Moment hierarchy for the spin-1/2 Heisenberg model on the bilayer triangular lattice, J = (1, 1)

Spins 1/2 sit on the infinite bilayer triangular lattice. Its 2D cell has two sites (A1, A2), and A1(1,0) is A1 shifted by (1,0) cells. Each cell's seven bonds form two symmetry classes:
class 1, J₁ = 1: A1–A1(1,0), A1–A1(0,1), A1–A1(1,−1), A2–A2(1,0), A2–A2(0,1), A2–A2(1,−1) (in a layer, making separate nets)
class 2, J₂ = 1: A1–A2 (rungs, making dimers)
H = Σ J Sᵢ·Sⱼ counts each bond once, with ħ = 1. Bound the ground-state energy per site, e.

Bounds and proved ranges are rounded outwards (lower ends down, upper ends up), and a tiny safety margin can shift even round values. Gaps and percentages come from the printed numbers.

Let c₁, c₂ be the means of ⟨S·S⟩ over each class. Then e = 3c₁ + 0.5 c₂. Squares give a first bound. Their four-spin terms cancel by S×S = iS, and an unbonded pair is given its extreme S·S.
Let S be A1's spin, and L₁ the sum over A1(1,0), A1(−1,0), A1(0,1), A1(0,−1), A1(1,−1), A1(−1,1) and L₂ the spin of A2. For U = −3.26 S − 0.42 L₁ − 0.5 L₂ + iS×(0.85 L₁ + L₂) and V = 1.63 + S·(0.85 L₁ + L₂),
  0 ≤ U†·U + V² = 10.6276 + 9.6149 S·L₁ + 11.04 S·L₂ + 0.718275 L₁² + 1.695 L₁·L₂ + L₂².
On average S·L₁ = 6c₁, S·L₂ = c₂, L₁² ≤ 9 + 12c₁, L₁·L₂ ≤ 1.5 and L₂² = 0.75, so 66.3087 c₁ + 11.04 c₂ ≥ −20.384575.
Multiplying by 0.04524 gives e ≥ −0.9222 + R, with the remainder R = 0.0002 c₁ + 0.00056 c₂ (rounded away from zero). Since c₁ ≥ −3/4 and c₂ ≥ −3/4, R ≥ −0.00057. So e ≥ −0.9228.

Any state bounds e from above. These repeat a unit along the given cell vectors, perhaps with commuting or disjoint gates on top, so that interval arithmetic can evaluate them on the infinite lattice.
optimized unit | repeated by | e ≤
six unentangled spins | (1,1) (1,−2) | −0.5 + 10⁻⁶
six spins with 21 commuting gates exp(−iθSᶻSᶻ), one a bond, in local axes | (1,1) (1,−2) | −0.6309
one 16-site and one 2-site cluster | (3,0) (0,3) | −0.6085
one 12-site cluster joined by three 4-site gates | (3,−3) (1,1) | −0.6472

The matrix ⟨P†Q⟩ over any list of operators is positive semidefinite in every state. A ground state averaged over symmetries keeps its energy, so entries can be equated under translations and 24 point operations, and many vanish or coincide by spin symmetries and time reversal. Optimizing over the remaining entries, or moments, is a semidefinite program, whose dual certificate is verified in interval arithmetic. The list is centred on A1, with 1 included, and reach is the sum of an operator's sites' distances from the centre, in bonds. For example, with A1, A1(1,0), A2 as sites 0 to 2, the matrix's real part, summed over components, includes
P \ Q | S₀ | S₁ | S₂ | iS₀×S₁ | iS₀×S₂
S₀ | 3/4 | c₁ | c₂ | −c₁ | −c₂
S₁ | c₁ | 3/4 | ⟨S₁·S₂⟩ | c₁ | 0
S₂ | c₂ | ⟨S₁·S₂⟩ | 3/4 | 0 | c₂
iS₀×S₁ | −c₁ | c₁ | 0 | 3/8 − (1/2)c₁ | (1/2)⟨S₁·S₂⟩
iS₀×S₂ | −c₂ | 0 | c₂ | (1/2)⟨S₁·S₂⟩ | 3/8 − (1/2)c₂

rung | operators added (how many) | moments | e ≥ | relative gap to −0.6472 | uncertified c₁, c₂ | seconds
1 | Sᵢ to reach 1 (8) | 5 | −1.5001 | 132% | −0.38, −0.75 | <0.1
2 | Sᵢ to reach 3 (56) | 27 | −1.5001 | 132% | −0.38, −0.75 | <0.1
3 | Sᵢ·Sⱼ on bonds to reach 6 (151) | 156 | −1.0512 | 62% | −0.25, −0.60 | 0.3
4 | Sᵢ×Sⱼ on bonds to reach 5 (121) | 358 | −0.7501 | 16% | −0.19, −0.38 | 0.7
5 | rank-2 SᵢSⱼ on bonds to reach 6 (151) | 407 | −0.7501 | 16% | −0.19, −0.38 | 1
6 | products of spins two steps apart to reach 2 (99) | 915 | −0.7354 | 14% | −0.18, −0.39 | 2
7 | three-spin products to reach 2 (84) | 989 | −0.7309 | 13% | −0.18, −0.40 | 3
8 | Sᵢ·Sⱼ on bonds to reach 9 (403); Sᵢ×Sⱼ on bonds to reach 7 (241); rank-2 SᵢSⱼ on bonds to reach 10 (457); three-spin products to reach 3 (228) | 2856 | −0.7191 | 11% | −0.17, −0.40 | 61
Rank 2 is the symmetric traceless part of the tensor product, and pairs two steps apart get all three products. Three-spin products live on connected triples, as Sᵢ(Sⱼ·Sₖ) and Sᵢ·(Sⱼ×Sₖ). The levels of a two-arm star require c₁ + c₂ ≥ −1, but rungs 1 and 2 have −1.13 and −1.13. Rung 3 has −0.85.

Starting from rung 7's −0.7309, each group of operators is either dropped or extended by one shell, and the extensions' gains were used to choose rung 8:
operators | e ≥ if dropped | next reach (how many) | moments | e ≥ if extended
Sᵢ | −0.7457 | 4 (98) | 1200 | −0.7294
Sᵢ·Sⱼ on bonds | −0.7319 | 7 (241) | 1152 | −0.7302
Sᵢ×Sⱼ on bonds | −0.7428 | 6 (151) | 989 | −0.7303
rank-2 SᵢSⱼ on bonds | −0.7309 | 7 (241) | 1475 | −0.7309
products of spins two steps apart | −0.7402 | 3 (207) | 1284 | −0.7287
three-spin products | −0.7354 | 3 (228) | 1259 | −0.7238
Dropping Sᵢ costs most, 0.0148 or 18% of that rung's gap. Of the extensions that were run, that of three-spin products gains most, 0.0071 or 8.5% of that rung's gap. Adding Sᵢ·Sⱼ on bonds gained 0.4489 at first, but only 0.001 of that is lost by dropping them now.

Rung 8 raises the −0.9228 worked out above to −0.7191, with a separate certificate that isn't printed. So −0.7191 ≤ e ≤ −0.6472, which is 0.1472 to 0.2191 below the unentangled state's −0.5. Diagonalizing 18 sites with periods (3,0) (0,3) gives an uncertified −0.7174. Minimizing and maximizing a mean under rung 7 and e ≤ −0.6472 bounds it too.
symmetry-averaged mean | rung 8, uncertified | best trial state | proved range
c₁ | −0.172 | −0.150 | −0.201 to −0.109
c₂ | −0.404 | −0.397 | −0.638 to −0.092
S·S on A1–A2(1,0) (2 steps) | 0.113 | not run | 0.017 to 0.140
S·S on A1–A1(1,1) (2 steps) | 0.158 | not run | −0.047 to 0.247
S·S on A1–A2(1,1) (3 steps) | −0.160 | not run | −0.316 to 0.114
S·S on A1–A2(2,0) (3 steps) | 0.050 | not run | −0.234 to 0.230
S·S on A1–A2(2,1) (4 steps) | 0.082 | not run | not run

At other values of the spin S, rung 7 and a state with commuting gates, its repeating unit and angles chosen afresh for each row, give these bounds, beside the rung's uncertified means, all divided by S²:
S | e/S² ≥ | e/S² ≤ | relative gap | c₁ | c₂ | S·S on A1–A2(1,0)
1 | −2.4350 | −2.2584 | 7.8% | −0.60 | −1.26 | 0.48
3/2 | −2.2788 | −2.1714 | 4.9% | −0.57 | −1.16 | 0.49
2 | −2.2038 | −2.1282 | 3.6% | −0.55 | −1.12 | 0.49
5/2 | −2.1601 | −2.1024 | 2.7% | −0.54 | −1.09 | 0.49
3 | −2.1316 | −2.0852 | 2.2% | −0.53 | −1.07 | 0.49